A ground-state bootstrap for a spin-½ chain of period two with XIX, XZZ, ZIZ and Z terms

Each cell n ∈ ℤ has two spins ½, with Pauli matrices (Xₙ, Yₙ, Zₙ) and (X′ₙ, Y′ₙ, Z′ₙ), and

H = Σₙ [XₙXₙ₊₁ + 0.5 XₙZ′ₙZₙ₊₁ − 0.5 ZₙZₙ₊₁ + 0.75 Zₙ].

Without a trial state, bound ⟨XₙZ′ₙZₙ₊₁⟩ and the energy per cell, e, in every translation-invariant ground state.

Bounds are rounded outwards (lower ones down, upper ones up). Widths and percentages come from the printed bounds.

A ground state is stationary and no local operator A can lower its energy, so ⟨[H, A]⟩ = 0 and ⟨A†[H, A]⟩ ≥ 0. For example,

[H, Xₙ] = 2i(0.75Yₙ − 0.5Zₙ₋₁Yₙ − 0.5YₙZₙ₊₁ + 0.5Xₙ₋₁Z′ₙ₋₁Yₙ),
[H, Zₙ] = 2i(−Xₙ₋₁Yₙ − YₙXₙ₊₁ − 0.5YₙZ′ₙZₙ₊₁),
[H, X′ₙ] = 2i(0.5XₙY′ₙZₙ₊₁),
[H, Z′ₙ] = 0.

A semidefinite program over locally translation-invariant density matrices on five spins (ordered 1, 1′, 2, …) gives only ⟨XₙZ′ₙZₙ₊₁⟩ ≥ −0.708. Each line adds one equation, or the real part of one inequality, rescaled and with its strings translated to the origin. It was picked for its gain and brevity, from up to 12 violated ones tried at that step. Its value at the previous optimum and the program's new bound follow. Any last steps that gained almost nothing are left out.
- A = 2X′₁X₂ − iX′₁Y₂: ⟨Z₁ − 8X₁X₂ + 20Z₁Z₂ − 2X₁Z′₁Z₂⟩ ≥ 12 (was 1.41), and now ⟨XₙZ′ₙZₙ₊₁⟩ ≥ −0.621.
- A = Z′₁Y₂: ⟨3Z′₁X₂ + 2X₁X₂ − 4X₁Z′₁Z₂ − 2Z₁Z′₁X₂ − 2Z′₁X₂Z₃ − 4Z′₁Z₂X₃ − 2Z′₁Z₂Z′₂Z₃⟩ = 0 (was 4.88), and now ⟨XₙZ′ₙZₙ₊₁⟩ ≥ −0.617.
- A = X₁Y₂: ⟨4Z₁ − 2Z′₁X₂ − 3X₁X₂ + 3Y₁Y₂ + 2X₁X₂Z₃ + 4X₁Z₂X₃ − 2Z₁Y₂Y₃ + 2X₁Z′₁Y₂Y₃ + 2X₁Z₂Z′₂Z₃⟩ = 0 (was 2.10), and now ⟨XₙZ′ₙZₙ₊₁⟩ ≥ −0.614.

Starting afresh from ⟨XₙZ′ₙZₙ₊₁⟩ ≤ 0.708:
- A = 2X₁X′₁ − iY₁X′₁: ⟨Z₁ − 8X₁Z′₁ − 8X₁X₂ + 20Z₁Z₂ − 18X₁Z′₁Z₂⟩ ≥ 12 (was −12.73), and now ⟨XₙZ′ₙZₙ₊₁⟩ ≤ 0.458.
- A = X′₁: ⟨X₁Z′₁Z₂⟩ ≤ 0 (was 0.46), and now ⟨XₙZ′ₙZₙ₊₁⟩ ≤ 0.001.

Starting afresh from e ≤ 1.317:
- A = X′₁Z₂ + 2Y′₁Y₂: ⟨3Z₁ + 4X₁Z′₁ + 10X₁X₂ − 4Z₁Z₂ + 4Z′₁X₃ + 3X₁Z′₁Z₂ + 2Z′₁Z′₂Z₃⟩ ≤ 0 (was 17.09), and now e ≤ 0.822.
- A = X′₁Y₂ + 2Y′₁Z₂: ⟨3Z₁ − 16X₁Z′₁ + 40X₁X₂ − 4Z₁Z₂ − 16Z′₁X₃ + 18X₁Z′₁Z₂ − 8Z′₁Z′₂Z₃⟩ ≤ 0 (was 61.30), and now e ≤ 0.366.
- A = X′₁ − iX₁Y′₁: ⟨7Z₁ − 4Z₁Z₂ + 6X₁Z′₁Z₂⟩ ≤ 0 (was 6.59), and now e ≤ 0.232.

The state may be averaged over complex conjugation and over the Pauli strings that commute with H, which settles many equations. With the remaining ones that fit the window (for single strings A within it), and the inequalities of all A on k adjacent spins, the bounds are as follows. Widths are those of e, relative to the estimate |e| ≈ 1.57852 from the trial state below.

spins | k | equations | ⟨XₙZ′ₙZₙ₊₁⟩ | e | width / |e| | time
3 | 1 | 0 | −1.000 to 0.001 | −1.819 to 0.296 | 134% | 0.06 s
4 | 1 | 1 | −1.000 to 0.001 | −1.819 to 0.296 | 134% | 0.08 s
5 | 3 | 6 | −0.416 to −0.220 | −1.600 to −1.365 | 15% | 0.3 s
6 | 3 | 12 | −0.414 to −0.220 | −1.600 to −1.369 | 15% | 0.6 s
7 | 4 | 56 | −0.383 to −0.269 | −1.5841 to −1.491 | 5.9% | 9 s

A matrix-product state of bond dimension 16 has ⟨XₙZ′ₙZₙ₊₁⟩ = −0.3777 and proves e ≤ −1.57852. On seven spins:

conditions | ⟨XₙZ′ₙZₙ₊₁⟩
equations only | −0.680 to 0.656
equations, k = 1 | −0.645 to 0.001
equations, k = 2 | −0.506 to −0.137
equations, k = 3 | −0.385 to −0.234
equations, k = 4 | −0.383 to −0.269
e ≤ −1.57852 only | −0.410 to −0.284
equations, k = 4, e ≤ −1.57852 | −0.379 to −0.340

On seven spins positivity alone gives e ≥ −1.5841, and commutators add nothing to these digits. Without a trial state, the best bounds are −0.383 ≤ ⟨XₙZ′ₙZₙ₊₁⟩ ≤ −0.269 and −1.5841 ≤ e ≤ −1.491. They come from the first table's row for seven spins. The programs' certificates are not printed.